Particular solutions in a convex pentagon

The vertices are A(0, 0), B(3, 0), C(5, 1), D(4, 2) and E(0, 2), anticlockwise. Enclose the lowest eigenvalues of the continuum −∇² with hard walls.

Bounds are rounded outwards (lower ones down, upper ones up), and the relative error ε is rounded up.

In polar coordinates about a corner, with θ = 0 on the next side and continuous across the polygon, write [ν] = J_ν(1.75r) sin νθ. If ν is a multiple of 180°/angle, this vanishes on both adjacent sides. The sum u of the terms below solves −∇²u = 1.75²u exactly, and is fitted to be small on the walls. Every fit starts from an accurate finite-element estimate of the level.

corner | angle | terms | r, θ at (2, 1) | value there
A | 90° | 0.97[2] + 0.14[4] | 2.236, 26.6° | 0.335
B | 153.43° | 0.64[1.173] + 0.15[2.346] + 0.15[3.519] − 0.35[4.693] | 1.414, 108.4° | 0.218
C | 71.57° | 0.18[2.515] | 3.000, 45.0° | 0.028
D | 135° | 0.56[4/3] + 0.17[8/3] − 0.33[4] | 2.236, 26.6° | 0.033
E | 90° | 1[2] − 0.3[4] | 2.236, 63.4° | 0.385

side | u at its midpoint, corner by corner | proved bound on its size along the side
AB | −0.0137 − 0.1799 + 0.1939 = 0.0003 | 0.026
BC | −0.061 + 0.205 − 0.145 = −0.001 | 0.032
CD | −0.0415 + 0.0770 − 0.0403 = −0.0048 | 0.017
DE | 0.0621 − 0.0831 + 0.0132 = −0.0078 | 0.015
EA | 0.0933 − 0.0157 − 0.0710 = 0.0066 | 0.011

On the disc of radius 1 about (2, 1), the angular mean of u is 0.999 J₀(1.75r), whose square integrates to 0.999²π×1²(J₀² + J₁²), with J₀ = 0.369 and J₁ = 0.580 at the rim. So ‖u‖ ≥ 1.21. Then ε = (wall maximum)√area/‖u‖ ≤ 0.032√8.5/1.21 ≤ 0.078, and Moler–Payne puts a level between 1.75²/(1 ± ε), in [2.84, 3.33]. It is λ₁, since finite elements prove λ₂ ≥ 4.75. Longer sums, with the wavenumber refitted, give:

terms | relative error ε | lower | upper | time
16 | 0.051 | 2.91 | 3.23 | 0.2 s
24 | 0.00068 | 3.0709 | 3.0752 | 0.2 s
32 | 7.8×10⁻⁶ | 3.072998 | 3.073047 | 0.3 s
40 | 5.4×10⁻⁷ | 3.0730207 | 3.0730241 | 0.4 s

With one corner left out and all 32 terms placed at the others, ε is 0.034 without B (ν = 1.173), 0.013 without D (ν = 4/3), 0.00032 without C (ν = 2.515), 3.4×10⁻⁵ without E (ν = 2) and 1.5×10⁻⁵ without A (ν = 2).

Higher levels are enclosed in the same way, and numbered by finite-element bounds on their neighbours.

level | the one before ≤ | the next ≥ | ε, 40 terms | enclosure
2 | 3.08 | 7.27 | 4.4×10⁻⁶ | 4.789067 to 4.789110
3 | 4.79 | 10.3 | 5.1×10⁻⁶ | 7.358449 to 7.358525
4 | 7.36 | 10.5 | 3.0×10⁻⁵ | not identified